Going beyond T2′ by ruling out fractions of an electron

Example 1: BeCl⁻ at 6.90 Å (singlet), in cc-pVDZ

BeCl⁻, with its nuclei 6.90 Å apart along z. We keep 10 electrons in 26 localized RHF/cc-pVDZ orbitals, and freeze 12 core electrons. They are 5 filled, 3 empty valence and 18 outer.

H is the Hamiltonian in these orbitals, defined by its integrals rounded to doubles, and E₀ is its lowest singlet energy, in this finite basis and not the continuum. Energies are in millihartree, measured from the Hartree–Fock energy, rounded to −474.11534 hartree. Hartree–Fock means the solution that our iterations reach, which need not be the lowest. Bounds are proved, rounding errors included, and other numbers are only computed. The bounds are rounded outwards, and the windows between them come from the printed numbers, as do percentages. A solve can stop short of its optimum, usually by under 0.1 millihartree, so two solves of the same program can differ slightly.

A lower bound L comes from a semidefinite program that writes H − L as a sum of squares, plus terms that vanish at this electron number and spin. The P, Q and G conditions supply the squares O†O in which O is a sum of terms a_p a_q (P), of terms a†_p a†_q (Q), or of terms a†_p a_q and a constant (G). The T2′ condition supplies (C + u)†(C + u) + (C + v)(C + v)†, whose three-body parts cancel. Here C is a sum of cubic terms a†_p a_q a_r, and u and v are sums of single annihilators. We use the doublet part of T2′, in which C has spin ½ and is a sum of terms E_pq a_r, where E_pq = a†_p↑ a_q↑ + a†_p↓ a_q↓. The dual program minimizes the energy over one- and two-electron density matrices that give the vanishing terms a zero mean and no allowed square a negative one. No real state need have these relaxed density matrices.

An upper bound comes from a trial state, for which we try two or more choices of orbitals and starting point, suggested by a rough solve with T2′, and keep the most promising. Apart from the bound, we compute the state's second-order perturbation correction, from a random sample of its terms if there are too many to sum. After the rough solve, each solve starts near the trial state's density matrices or from an earlier solution, so a relaxed value that hardly affects the lower bound can stay too close to the trial state's.

A selected-CI trial state of about 200,000 determinants in localized orbitals gives E₀ ≤ −192.0, and second-order perturbation theory would lower its energy by less than 0.01. P, Q and G give E₀ ≥ −245.2, so the window between the bounds is 53.2 wide. Adding T2′ gives E₀ ≥ −196.2, a window of 4.2. The rest of T2′, and the T1 condition, whose C is a sum of terms a_p a_q a_r, would together add 1.7.

To see what the relaxed density matrices of T2′ still get wrong, we recombine the orbitals into orthonormal ones that each lie on one atom. Outer orbitals lie beyond the valence shells.
number | orbital | occupation in the trial state | relaxed
1 | s(Be) | 1.82 | 1.77
2 | s(Cl) | 1.98 | 1.98
3 | px(Cl) | 1.97 | 1.92
4 | pz(Cl) | 1.97 | 1.92
5 | py(Cl) | 1.97 | 1.92
6 | px(Be) | 0.06 | 0.12
7 | py(Be) | 0.06 | 0.12
8 | pz(Be) | 0.06 | 0.11
9–17 | outer(Be) | 0.01 | 0.01
18–26 | outer(Cl) | 0.11 | 0.12

The number N_A of electrons in any set A of these orbitals has integer eigenvalues, so (N_A − k)(N_A − k − 1) ≥ 0 for every integer k. If N_A has the mean k + f, with 0 ≤ f < 1, this says that its variance is at least f(1 − f). That is a condition on the two-electron density matrix, but P, Q, G and T2′ don't always imply it. Where it fails, we let X be the sum of the most violated of these operators, and bound H − μX, which lies below H for μ ≥ 0. The bound is concave in μ, and its slope is minus the relaxed mean of X. So the first slope limits the gain, and the best μ is where that mean changes sign. We round the largest possible gains up.

Each of up to four rounds tests one or more sets that hold all the orbitals of an atom or a fragment. Later rounds skip those that were far from violated, but always keep the tightest. Each round also runs a local search over all sets from 300 random starts, but we list and use the set that this finds only if it is violated by at least 0.01, and by 15% more than the others. We start at the μ whose largest possible gain is about 45% of the distance from the bound to the trial energy with its second-order correction, and choose up to five more from the results so far and the distance that is left.

Round 1.
set | mean and variance in the trial state | relaxed | relaxed variance − f(1 − f)
A1 = {1, 6–17}, on Be | 2.000, 0.000 | 2.135, 0.010 | 0.010 − 0.135·0.865 = −0.107
Take X = (N_A1 − 2)(N_A1 − 3), whose relaxed mean is −0.107.
μ | largest possible gain | E₀ ≥ | gain | relaxed mean of N_A1 | of X
17 | 1.9 | −194.7 | 1.5 | 2.09 | −0.072
34 | 3.7 | −193.8 | 2.4 | 2.04 | −0.037
57 | 6.1 | −193.1 | 3.1 | 2.01 | −0.008
67 | 7.2 | −193.1 | 3.1 | 2.00 | −0.002
75 | 8.1 | −193.1 | 3.1 | 2.00 | −0.002
84 | 9.0 | −193.0 | 3.2 | 2.00 | −0.002
We keep μ = 84, which leaves a window of 1.0.

Round 2, keeping what we have subtracted so far.
set | mean and variance in the trial state | relaxed | relaxed variance − f(1 − f)
A1 | 2.000, 0.000 | 2.002, 0.001 | 0.001 − 0.002·0.998 = −0.001
Too little violation is left in these sets to be worth another round.

So the best try gives −193.0 ≤ E₀ ≤ −192.0, and these inequalities have closed 76% of the window that T2′ left.

Example 2: nitrosyl fluoride with its N–F bond stretched to 3.00 Å, in 6-31G

The definitions and methods carry over from above, with every symbol now referring to this example.

Nitrosyl fluoride (FNO, SMILES O=NF), with its N–F bond stretched from 1.49 to 3.00 Å. Its nuclei are fixed at these points, in Å:
O −0.023 −1.569 0
N 0.75 −0.733 0
F −0.563 1.964 0
We keep 18 electrons in 24 localized RHF/6-31G orbitals, and freeze 6 core electrons. They are 9 filled, 3 empty valence and 12 outer.

Energies are in millihartree, measured from the Hartree–Fock energy, rounded to −228.34250 hartree.

A selected-CI trial state of about 1 million determinants in natural orbitals gives E₀ ≤ −508.9, and second-order perturbation theory would lower its energy by 2.9. P, Q and G give E₀ ≥ −627.5, so the window between the bounds is 118.6 wide. Adding T2′ gives E₀ ≥ −537.2, a window of 28.3. The rest of T2′, and the T1 condition, whose C is a sum of terms a_p a_q a_r, would together add 11.4.

To see what the relaxed density matrices of T2′ still get wrong, we recombine the orbitals into orthonormal ones that each lie on one atom. An arrow gives the neighbour that a hybrid points to.
number | orbital | occupation in the trial state | relaxed
1 | sp(O) | 1.98 | 1.98
2 | sp(O→N) | 1.14 | 1.14
3 | sp(N→O) | 0.87 | 0.87
4 | p(O) | 1.65 | 1.40
5 | p(N) | 1.31 | 0.96
6 | pz(O) | 1.25 | 1.43
7 | pz(N) | 0.75 | 1.01
8 | sp(N) | 1.97 | 1.96
9 | p(F→N) | 1.01 | 1.67
10 | s(F) | 1.99 | 1.99
11 | p(F) | 1.98 | 1.73
12 | pz(F) | 1.98 | 1.72
13–16 | outer(O) | 0.03 | 0.04
17–20 | outer(N) | 0.04 | 0.04
21–24 | outer(F) | 0.05 | 0.07

Round 1.
set | mean and variance in the trial state | relaxed | relaxed variance − f(1 − f)
A1 = {9–12, 21–24}, on F | 7.016, 0.027 | 7.171, 0.017 | 0.017 − 0.171·0.829 = −0.125
A2 = {1, 2, 4, 6, 13–16}, on O | 6.050, 0.754 | 5.989, 0.742 | 0.742 − 0.989·0.011 = 0.731
A3 = {3, 5, 7, 8, 17–20}, on N | 4.934, 0.764 | 4.840, 0.752 | 0.752 − 0.840·0.160 = 0.618
Take X = (N_A1 − 7)(N_A1 − 8), whose relaxed mean is −0.125.
μ | largest possible gain | E₀ ≥ | gain | relaxed mean of N_A1 | of X
91 | 11.4 | −528.0 | 9.2 | 7.11 | −0.078
180 | 22.5 | −524.1 | 13.1 | 6.98 | 0.047
160 | 20.0 | −523.9 | 13.3 | 7.04 | −0.017
We keep μ = 160, which leaves a window of 15.0.

Round 2, keeping what we have subtracted so far.
set | mean and variance in the trial state | relaxed | relaxed variance − f(1 − f)
A1 | 7.016, 0.027 | 7.044, 0.025 | 0.025 − 0.044·0.956 = −0.017
A4 = {6, 7, 16, 20}, found by a search | 2.012, 0.026 | 2.520, 0.213 | 0.213 − 0.520·0.480 = −0.037
Take X = (N_A4 − 2)(N_A4 − 3), whose relaxed mean is −0.037.
μ | largest possible gain | E₀ ≥ | gain | relaxed mean of N_A4 | of X
150 | 5.6 | −580.1 | −56.2 | 2.78 | 1.876
120 | 4.5 | −546.3 | −22.4 | 2.70 | 0.616
79 | 3.0 | −531.2 | −7.3 | 2.51 | 0.241
42 | 1.6 | −524.8 | −0.9 | 2.45 | 0.106
25 | 1.0 | −523.6 | 0.3 | 2.49 | 0.029
15 | 0.6 | −523.5 | 0.4 | 2.50 | −0.009
We keep μ = 15, which leaves a window of 14.6.

Round 3, keeping what we have subtracted so far.
set | mean and variance in the trial state | relaxed | relaxed variance − f(1 − f)
A1 | 7.016, 0.027 | 7.044, 0.026 | 0.026 − 0.044·0.956 = −0.016
A5 = {9–12, 18, 19, 21–24}, found by a search | 7.038, 0.043 | 7.068, 0.034 | 0.034 − 0.068·0.932 = −0.029
Take X = (N_A5 − 7)(N_A5 − 8), whose relaxed mean is −0.029.
μ | largest possible gain | E₀ ≥ | gain | relaxed mean of N_A5 | of X
180 | 5.3 | −695.7 | −172.2 | 5.91 | 2.692
110 | 3.2 | −556.4 | −32.9 | 6.39 | 1.104
78 | 2.3 | −533.8 | −10.3 | 6.73 | 0.422
50 | 1.5 | −526.1 | −2.6 | 6.90 | 0.165
29 | 0.9 | −523.8 | −0.3 | 6.98 | 0.058
16 | 0.5 | −523.4 | 0.1 | 7.03 | 0.011
No try gains enough to keep, so we stop.
The best μ is smaller than any of these, and could gain at most 0.5.

So the best try gives −523.4 ≤ E₀ ≤ −508.9, and these inequalities have closed 49% of the window that T2′ left.

Example 3: Cu(CH₂)(CO)⁻ with its C5–O bond stretched to 2.75 Å (singlet), in the valence orbitals of 6-31G

The definitions and methods carry over from above, with every symbol now referring to this example.

Cu(CH₂)(CO)⁻, bent to 120°, with its C5–O bond stretched from 1.15 to 2.75 Å. Its nuclei are fixed at these points, in Å:
Cu 0.469 −0.654 0
C2 −0.754 −1.948 0
H3 −1.162 −2.379 0.914
H4 −1.162 −2.379 −0.914
C5 −0.032 1.023 0
O −0.819 3.658 0
We keep 28 electrons in 20 localized RHF/6-31G valence orbitals, freeze 24 core electrons and leave out everything beyond the span of the intrinsic atomic orbitals (built on a minimal ANO-RCC basis, with no 4p shell on Cu). They are 14 filled and 6 empty valence.

Energies are in millihartree, measured from the Hartree–Fock energy, rounded to −1789.84340 hartree.

A selected-CI trial state of about 1 million determinants in atom-centred orbitals gives E₀ ≤ −289.3, and second-order perturbation theory would lower its energy by 0.54. P, Q and G give E₀ ≥ −383.6, so the window between the bounds is 94.3 wide. Adding T2′ gives E₀ ≥ −322.1, a window of 32.8. The rest of T2′, and the T1 condition, whose C is a sum of terms a_p a_q a_r, would together add 0.6.

To see what the relaxed density matrices of T2′ still get wrong, we recombine the orbitals into orthonormal ones that each lie on one atom. An arrow gives the neighbour that a hybrid points to.
number | orbital | occupation in the trial state | relaxed
1 | d(Cu) | 1.99 | 1.99
2 | dxz(Cu) | 1.99 | 1.99
3 | dyz(Cu) | 1.96 | 1.91
4 | d′(Cu) | 1.96 | 1.96
5 | d′′(Cu) | 1.63 | 1.64
6 | s(Cu) | 0.80 | 0.80
7 | sp(C2→Cu) | 1.50 | 1.50
8 | sp(C5→Cu) | 1.16 | 1.20
9 | sp(C2→H3) | 1.08 | 1.09
10 | s(H3) | 0.93 | 0.92
11 | sp(C2→H4) | 1.08 | 1.09
12 | s(H4) | 0.93 | 0.92
13 | p(C2) | 1.32 | 1.26
14 | p(C5) | 1.00 | 0.99
15 | s(C5) | 1.55 | 1.55
16 | s(O) | 2.00 | 2.00
17 | pz(O) | 1.01 | 1.40
18 | p(O) | 2.00 | 1.74
19 | pz(C5) | 1.03 | 0.90
20 | p′(O) | 1.08 | 1.17

Round 1.
set | mean and variance in the trial state | relaxed | relaxed variance − f(1 − f)
A1 = {16–18, 20}, on O | 6.089, 0.090 | 6.307, 0.043 | 0.043 − 0.307·0.693 = −0.170
A2 = {1–6}, on Cu | 10.345, 0.584 | 10.287, 0.565 | 0.565 − 0.287·0.713 = 0.360
A3 = {7, 9, 11, 13}, on C2 | 4.978, 1.113 | 4.931, 1.076 | 1.076 − 0.931·0.069 = 1.012
A4 = {8, 14, 15, 19}, on C5 | 4.733, 0.475 | 4.638, 0.426 | 0.426 − 0.638·0.362 = 0.195
Take X = (N_A1 − 6)(N_A1 − 7), whose relaxed mean is −0.170.
μ | largest possible gain | E₀ ≥ | gain | relaxed mean of N_A1 | of X
85 | 14.5 | −309.5 | 12.6 | 6.25 | −0.124
170 | 28.9 | −302.2 | 19.9 | 6.16 | −0.040
240 | 40.8 | −302.8 | 19.3 | 6.05 | 0.072
210 | 35.7 | −301.6 | 20.5 | 6.11 | 0.014
We keep μ = 210, which leaves a window of 12.3.

Round 2, keeping what we have subtracted so far.
set | mean and variance in the trial state | relaxed | relaxed variance − f(1 − f)
A1 | 6.089, 0.090 | 6.106, 0.109 | 0.109 − 0.106·0.894 = 0.014
A4 | 4.733, 0.475 | 4.736, 0.463 | 0.463 − 0.736·0.264 = 0.269
Too little violation is left in these sets to be worth another round.

So the best try gives −301.6 ≤ E₀ ≤ −289.3, and these inequalities have closed 63% of the window that T2′ left.

Example 4: MnFH₃⁻ with its Mn–F bond stretched to 3.50 Å (singlet), in 6-31G

The definitions and methods carry over from above, with every symbol now referring to this example.

MnFH₃⁻, tetrahedral at the metal, with its Mn–F bond stretched from 1.87 to 3.50 Å. Its nuclei are fixed at these points, in Å:
Mn 0 −0.806 0
F 0 2.694 0
H3 −0.787 −1.363 −1.364
H4 1.574 −1.363 0
H5 −0.787 −1.363 1.364
We keep 18 electrons in 32 localized RHF/6-31G orbitals, and freeze 20 core electrons. They are 9 filled, 4 empty valence and 19 outer.

Energies are in millihartree, measured from the Hartree–Fock energy, rounded to −1250.49727 hartree.

A selected-CI trial state of about 1 million determinants in localized orbitals gives E₀ ≤ −308.8, and second-order perturbation theory would lower its energy by 5.6. P, Q and G give E₀ ≥ −485.6, so the window between the bounds is 176.8 wide. Adding T2′ gives E₀ ≥ −356.1, a window of 47.3. The rest of T2′, and the T1 condition, whose C is a sum of terms a_p a_q a_r, would together add 16.3.

To see what the relaxed density matrices of T2′ still get wrong, we recombine the orbitals into orthonormal ones that each lie on one atom. An arrow gives the neighbour that a hybrid points to. Outer orbitals lie beyond the valence shells.
number | orbital | occupation in the trial state | relaxed
1 | d(Mn) | 1.88 | 1.29
2 | d′(Mn) | 1.89 | 1.29
3 | sd(Mn→H3) | 0.66 | 0.76
4 | s(H3) | 1.36 | 1.40
5 | sd(Mn→H4) | 0.66 | 0.76
6 | s(H4) | 1.36 | 1.40
7 | sd(Mn→H5) | 0.66 | 0.76
8 | s(H5) | 1.36 | 1.40
9 | s(F) | 1.99 | 1.99
10 | px(F) | 1.98 | 1.84
11 | pz(F) | 1.98 | 1.84
12 | py(F) | 1.92 | 1.82
13 | d′′(Mn) | 0.16 | 1.14
14–25 | outer(Mn) | 0.07 | 0.21
26–29 | outer(F) | 0.06 | 0.08
30 | outer(H3) | 0.00 | 0.01
31 | outer(H4) | 0.00 | 0.01
32 | outer(H5) | 0.00 | 0.01

Round 1.
set | mean and variance in the trial state | relaxed | relaxed variance − f(1 − f)
A1 = {9–12, 26–29}, on F | 7.927, 0.072 | 7.553, 0.088 | 0.088 − 0.553·0.447 = −0.159
A2 = {1–3, 5, 7, 13–25}, on Mn | 5.981, 0.870 | 6.213, 1.054 | 1.054 − 0.213·0.787 = 0.886
Take X = (N_A1 − 7)(N_A1 − 8), whose relaxed mean is −0.159.
μ | largest possible gain | E₀ ≥ | gain | relaxed mean of N_A1 | of X
120 | 19.1 | −343.0 | 13.1 | 7.59 | −0.048
190 | 30.3 | −354.4 | 1.7 | 7.16 | 0.798
170 | 27.1 | −345.0 | 11.1 | 7.48 | 0.243
160 | 25.5 | −343.1 | 13.0 | 7.53 | 0.125
150 | 23.9 | −342.4 | 13.7 | 7.58 | 0.031
We keep μ = 150, which leaves a window of 33.6.

Round 2 still finds a violation, but its first solve doesn't converge, so we stop.

So the best try gives E₀ ≥ −342.4, and these inequalities have closed 29% of the window that T2′ left. Using T1 and the rest of T2′ instead does better, and gives −339.8 ≤ E₀ ≤ −308.8. We haven't combined the two.

Example 5: Sc(SH)N⁻ with its Sc–N bond stretched to 3.35 Å (singlet), in the valence orbitals of 6-31G

The definitions and methods carry over from above, with every symbol now referring to this example.

Sc(SH)N⁻, linear at the metal, with its Sc–N bond stretched from 1.64 to 3.35 Å. Its nuclei are fixed at these points, in Å:
Sc −0.019 0.399 0
S −0.083 −2.02 0
H 1.23 −2.288 0
N 0.071 3.748 0
We keep 16 electrons in 15 localized RHF/6-31G valence orbitals, freeze 30 core electrons and leave out everything beyond the span of the intrinsic atomic orbitals (built on a minimal ANO-RCC basis, with no 4p shell on Sc). They are 8 filled and 7 empty valence.

Energies are in millihartree, measured from the Hartree–Fock energy, rounded to −1212.03126 hartree.

A selected-CI trial state of about 200,000 determinants in localized orbitals gives E₀ ≤ −120.4, and second-order perturbation theory would lower its energy by less than 0.01. P, Q and G give E₀ ≥ −138.6, so the window between the bounds is 18.2 wide. Adding T2′ gives E₀ ≥ −124.8, a window of 4.4. The rest of T2′, and the T1 condition, whose C is a sum of terms a_p a_q a_r, would together add 0.6.

To see what the relaxed density matrices of T2′ still get wrong, we recombine the orbitals into orthonormal ones that each lie on one atom. An arrow gives the neighbour that a hybrid points to.
number | orbital | occupation in the trial state | relaxed
1 | sd(Sc) | 0.99 | 0.98
2 | sd(Sc→S) | 0.42 | 0.39
3 | sp(S→Sc) | 1.78 | 1.78
4 | sp(S) | 1.99 | 1.99
5 | pz(S) | 1.94 | 1.94
6 | sp(S→H) | 1.06 | 1.06
7 | s(H) | 0.95 | 0.95
8 | s(N) | 1.98 | 1.98
9 | pz(N) | 1.00 | 1.03
10 | p(N) | 1.82 | 1.72
11 | d(Sc) | 1.00 | 0.67
12 | dxz(Sc) | 0.00 | 0.38
13 | dxy(Sc) | 0.02 | 0.06
14 | dyz(Sc) | 0.06 | 0.08
15 | p′(N) | 1.00 | 0.99

Round 1.
set | mean and variance in the trial state | relaxed | relaxed variance − f(1 − f)
A1 = {8–10, 15}, on N | 5.803, 0.163 | 5.730, 0.116 | 0.116 − 0.730·0.270 = −0.081
A2 = {1, 2, 11–14}, on Sc | 2.492, 0.375 | 2.563, 0.339 | 0.339 − 0.563·0.437 = 0.093
A3 = {3–6}, on S | 6.759, 0.615 | 6.758, 0.608 | 0.608 − 0.758·0.242 = 0.425
Take X = (N_A1 − 5)(N_A1 − 6), whose relaxed mean is −0.081.
μ | largest possible gain | E₀ ≥ | gain | relaxed mean of N_A1 | of X
24 | 2.0 | −123.2 | 1.6 | 5.75 | −0.055
48 | 3.9 | −122.2 | 2.6 | 5.77 | −0.024
74 | 6.0 | −122.0 | 2.8 | 5.79 | −0.001
82 | 6.7 | −122.0 | 2.8 | 5.79 | 0.002
We keep μ = 74, which leaves a window of 1.6.

Round 2, keeping what we have subtracted so far.
set | mean and variance in the trial state | relaxed | relaxed variance − f(1 − f)
A1 | 5.803, 0.163 | 5.789, 0.165 | 0.165 − 0.789·0.211 = −0.001
A2 | 2.492, 0.375 | 2.508, 0.373 | 0.373 − 0.508·0.492 = 0.123
Too little violation is left in these sets to be worth another round.

So the best try gives −122.0 ≤ E₀ ≤ −120.4, and these inequalities have closed 64% of the window that T2′ left.

Example 6: the molecule CH₆N₂OSi (SMILES NN([SiH3])C=O) with its C–O bond stretched to 2.85 Å, in the valence orbitals of 6-31G

The definitions and methods carry over from above, with every symbol now referring to this example.

The molecule CH₆N₂OSi (SMILES NN([SiH3])C=O, with its heavy atoms numbered from the left), with its C–O bond stretched from 1.22 to 2.85 Å. Its nuclei are fixed at these points, in Å:
N1 0.031 −2.231 0
N2 0.112 −0.824 0
Si −1.173 0.412 0
C 1.298 −0.221 0
O 1.373 2.628 0
H6 −0.487 −2.536 0.822
H7 −0.487 −2.536 −0.822
H8 −2.36 −0.461 0
H9 −1.097 1.161 1.242
H10 −1.097 1.161 −1.242
H11 2.185 −0.865 0
We keep 30 electrons in 26 localized RHF/6-31G valence orbitals, freeze 18 core electrons and leave out everything beyond the span of the intrinsic atomic orbitals (built on a minimal ANO-RCC basis). They are 15 filled and 11 empty valence.

Energies are in millihartree, measured from the Hartree–Fock energy, rounded to −513.60067 hartree.

A selected-CI trial state of about 1 million determinants in localized orbitals gives E₀ ≤ −266.4, and second-order perturbation theory would lower its energy by 1.5. P, Q and G give E₀ ≥ −423.0, so the window between the bounds is 156.6 wide. Adding T2′ gives E₀ ≥ −299.8, a window of 33.4. The rest of T2′, and the T1 condition, whose C is a sum of terms a_p a_q a_r, would together add 6.0.

To see what the relaxed density matrices of T2′ still get wrong, we recombine the orbitals into orthonormal ones that each lie on one atom. An arrow gives the neighbour that a hybrid points to.
number | orbital | occupation in the trial state | relaxed
1 | sp(N1) | 1.97 | 1.96
2 | sp(N1→N2) | 0.98 | 0.96
3 | sp(N2→N1) | 1.06 | 1.06
4 | sp(N1→H6) | 1.23 | 1.23
5 | s(H6) | 0.78 | 0.78
6 | sp(N1→H7) | 1.23 | 1.23
7 | s(H7) | 0.78 | 0.78
8 | sp(N2→Si) | 1.46 | 1.45
9 | sp(Si→N2) | 0.56 | 0.58
10 | sp(N2→C) | 1.20 | 1.18
11 | sp(C→N2) | 0.81 | 0.82
12 | pz(N2) | 1.46 | 1.51
13 | pz(C) | 0.53 | 0.83
14 | sp(Si→H8) | 0.92 | 0.91
15 | s(H8) | 1.12 | 1.11
16 | sp(Si→H9) | 0.96 | 0.96
17 | s(H9) | 1.07 | 1.06
18 | sp(Si→H10) | 0.96 | 0.96
19 | s(H10) | 1.07 | 1.06
20 | sp(C) | 1.77 | 1.33
21 | sp(C→H11) | 1.11 | 1.11
22 | s(H11) | 0.89 | 0.87
23 | s(O) | 2.00 | 2.00
24 | p(O) | 1.87 | 1.98
25 | pz(O) | 1.84 | 1.18
26 | p′(O) | 0.40 | 1.12

Round 1.
set | mean and variance in the trial state | relaxed | relaxed variance − f(1 − f)
A1 = {23–26}, on O | 6.103, 0.100 | 6.276, 0.037 | 0.037 − 0.276·0.724 = −0.163
A2 = {1, 2, 4, 6}, on N1 | 5.399, 1.036 | 5.379, 1.019 | 1.019 − 0.379·0.621 = 0.784
A3 = {3, 8, 10, 12}, on N2 | 5.183, 1.137 | 5.193, 1.093 | 1.093 − 0.193·0.807 = 0.937
A4 = {9, 14, 16, 18}, on Si | 3.390, 1.494 | 3.410, 1.470 | 1.470 − 0.410·0.590 = 1.228
A5 = {11, 13, 20, 21}, on C | 4.221, 1.032 | 4.084, 0.939 | 0.939 − 0.084·0.916 = 0.862
Take X = (N_A1 − 6)(N_A1 − 7), whose relaxed mean is −0.163.
μ | largest possible gain | E₀ ≥ | gain | relaxed mean of N_A1 | of X
88 | 14.4 | −287.8 | 12.0 | 6.20 | −0.102
180 | 29.4 | −283.8 | 16.0 | 6.08 | 0.034
140 | 22.9 | −284.0 | 15.8 | 6.14 | −0.036
160 | 26.1 | −283.6 | 16.2 | 6.11 | −0.008
We keep μ = 160, which leaves a window of 17.2.

Round 2, keeping what we have subtracted so far.
set | mean and variance in the trial state | relaxed | relaxed variance − f(1 − f)
A1 | 6.103, 0.100 | 6.113, 0.093 | 0.093 − 0.113·0.887 = −0.007
A6 = {24–26}, found by a search | 4.108, 0.104 | 4.117, 0.093 | 0.093 − 0.117·0.883 = −0.010
Too little violation is left in these sets to be worth another round.

So the best try gives −283.6 ≤ E₀ ≤ −266.4, and these inequalities have closed 49% of the window that T2′ left.